Ground-state bootstrap of a circuit of six Josephson junctions on three islands

Superconducting islands 1, 2 and 3 and the ground, 0, are joined by the junctions 1–0, 1–2 (flux phase π), 1–3 (area 0.5), 2–0 (area 0.5, two pairs at a time), 2–3 and 3–0. A junction of the default area, 1, has capacitance C and Josephson energy 15, in units of e²/2C. H = 4nᵀc⁻¹n + V, where c is the capacitance matrix in units of C, nⱼ = −i ∂/∂φⱼ counts Cooper pairs, with no cut-off, and
  V = −15 cos φ₁ − 15 cos φ₃ − 7.5 cos(φ₁ − φ₃) + 15 cos(φ₁ − φ₂) − 7.5 cos 2φ₂ − 15 cos(φ₂ − φ₃).
Bound the ground energy E₀ on both sides.

Bounds, including derived ones, are rounded outwards (lower ones down, upper ones up). Gaps and growth factors come from the printed numbers.

Here c = [2.5, −1, −0.5; −1, 2.5, −1; −0.5, −1, 2.5], so the charging energy is (7n₁² + 8n₁n₂ + 6n₁n₃ + 8n₂² + 8n₂n₃ + 7n₃²)/3. The ground state is invariant under (φ₁, φ₂, φ₃) → (−φ₁, −φ₂, −φ₃) and (φ₁, φ₂, φ₃) → (φ₃, φ₂ + π, φ₁). For an angle θ, write i[H, θ] = 2κm with [θ, m] = i, and V′ = i[m, V]. The stationarity of m sin tθ is the recursion 2κt⟨m cos tθ m⟩ = ⟨V′ sin tθ⟩ − ½κt³⟨cos tθ⟩. For instance, at t = 1:
  θ = φ₁: κ = 7/3, m = (7n₁ + 4n₂ + 3n₃)/7, V′ = (105 sin φ₁ + 45 sin φ₃ + 30 sin(φ₁ − φ₃) − 45 sin(φ₁ − φ₂) + 60 sin 2φ₂ + 15 sin(φ₂ − φ₃))/7
    ⟨m cos θ m⟩ = (315 − 49⟨cos φ₁⟩ − 135⟨cos φ₂⟩ + 90⟨cos φ₃⟩ − 315⟨cos 2φ₁⟩ − 135⟨cos(φ₁ + φ₃)⟩ + 135⟨cos(φ₁ − φ₃)⟩ − 90⟨cos(2φ₁ − φ₃)⟩ + 135⟨cos(2φ₁ − φ₂)⟩ − 180⟨cos(φ₁ + 2φ₂)⟩ − 45⟨cos(φ₁ + φ₂ − φ₃)⟩ + 45⟨cos(φ₁ − φ₂ + φ₃)⟩ + 180⟨cos(φ₁ − 2φ₂)⟩)/196
  θ = φ₁ − φ₃: κ = 8/3, m = 0.5n₁ − 0.5n₃, V′ = 7.5 sin φ₁ − 7.5 sin φ₃ + 7.5 sin(φ₁ − φ₃) − 7.5 sin(φ₁ − φ₂) + 7.5 sin(φ₂ − φ₃)
    ⟨m cos θ m⟩ = (45 + 45⟨cos φ₁⟩ + 45⟨cos φ₃⟩ − 16⟨cos(φ₁ − φ₃)⟩ + 45⟨cos(φ₁ − φ₂)⟩ − 45⟨cos(φ₂ − φ₃)⟩ − 45⟨cos(2φ₁ − φ₃)⟩ − 45⟨cos(φ₁ − 2φ₃)⟩ − 45⟨cos(2φ₁ − 2φ₃)⟩ + 45⟨cos(2φ₁ − φ₂ − φ₃)⟩ − 45⟨cos(φ₁ + φ₂ − 2φ₃)⟩)/64

For a real periodic F, H is the local energy ε = (H exp F)/exp F plus a positive form in the operators ∂ⱼ − ∂ⱼF. Take
  F = 1.1 cos φ₁ + 1.1 cos φ₃ + 0.7 cos(φ₁ − φ₃) − 1.1 cos(φ₁ − φ₂) + 0.4 cos 2φ₂ + 1.1 cos(φ₂ − φ₃)
  ∂₁F = −1.1 sin φ₁ − 0.7 sin(φ₁ − φ₃) + 1.1 sin(φ₁ − φ₂)
  ∂₂F = −1.1 sin(φ₁ − φ₂) − 0.8 sin 2φ₂ − 1.1 sin(φ₂ − φ₃)
  ∂₃F = −1.1 sin φ₃ + 0.7 sin(φ₁ − φ₃) + 1.1 sin(φ₂ − φ₃)
  ε = (−4292 − 8076 cos φ₁ − 8076 cos φ₃ + 847 cos 2φ₁ + 704 cos(φ₁ + φ₂) + 726 cos(φ₁ + φ₃) − 3380 cos(φ₁ − φ₃) + 6844 cos(φ₁ − φ₂) − 1940 cos 2φ₂ − 704 cos(φ₂ + φ₃) − 6844 cos(φ₂ − φ₃) + 847 cos 2φ₃ + 616 cos(2φ₁ − φ₃) − 726 cos(2φ₁ − φ₂) + 704 cos(φ₁ + 2φ₂) + 242 cos(φ₁ + φ₂ − φ₃) + 616 cos(φ₁ − 2φ₃) − 242 cos(φ₁ − φ₂ − φ₃) − 704 cos(φ₁ − 2φ₂) + 704 cos(2φ₂ + φ₃) − 704 cos(2φ₂ − φ₃) + 726 cos(φ₂ − 2φ₃) + 392 cos(2φ₁ − 2φ₃) − 616 cos(2φ₁ − φ₂ − φ₃) + 847 cos(2φ₁ − 2φ₂) + 616 cos(φ₁ + φ₂ − 2φ₃) − 726 cos(φ₁ − 2φ₂ + φ₃) − 704 cos(φ₁ − 3φ₂) + 512 cos 4φ₂ + 704 cos(3φ₂ − φ₃) + 847 cos(2φ₂ − 2φ₃))/600
A sum of squares proves ε ≥ −35, so E₀ ≥ −35.

At level L, an operator O combines products of up to L of V's exponentials, and of up to L − 1 with one nⱼ. Every state has ⟨O†O⟩ ≥ 0, and the ground state is stationary and has ⟨O†[H, O]⟩ ≥ 0 too. The least and greatest ⟨H⟩ that they allow bound E₀, by exactly checked semidefinite duals. The gap is from the lower bound to the best trial energy, relative to the zero-point energy, E₀ − min V ≈ 12.3.

L | operators | lower, from ⟨O†O⟩ alone | lower | upper | gap | seconds
1 | 16 | −39.5 | −38.9 | none | 0.50 | 0.2
2 | 108 | −32.749 | −32.714 | −30.0 | 0.0015 | 11

Trial states give E₀ ≤ −30.1 (a product state) and E₀ ≤ −32.696 (all |nⱼ| ≤ 9). With constraints left out at level 2:

restriction | lower | distance from the best trial energy grows by
no exponential multiplies an nⱼ | −32.84 | ×8.0
⟨O†[H, O]⟩ ≥ 0 only at level 1, stationarity kept | −32.744 | ×2.7
no product of two exponentials | −33.22 | ×29

The constraints bound other means too. The last two columns are uncertified.

mean of | certified at level 2, with ⟨H⟩ ≤ the trial energy | an optimum of ⟨O†O⟩ ≥ 0 at level 1 | product state
cos φ₁ | [0.8161, 0.8239] | 0.78 | 0.91
cos(φ₁ − φ₂) | [−0.190, −0.168] | −0.45 | −0.76
cos(φ₁ − φ₃) | [0.682, 0.703] | 0.45 | 0.74
cos 2φ₂ | [0.328, 0.395] | 0.60 | 0.57

O = −0.3 cos φ₁ + 0.3 cos φ₃ + cos(φ₁ − φ₂) + cos(φ₂ − φ₃) has zero mean, ⟨O[H, O]⟩ ≤ 2.503 and ⟨O²⟩ ≥ 2.026, so E₁ − E₀ ≤ 1.236 (diagonalization gives 0.821).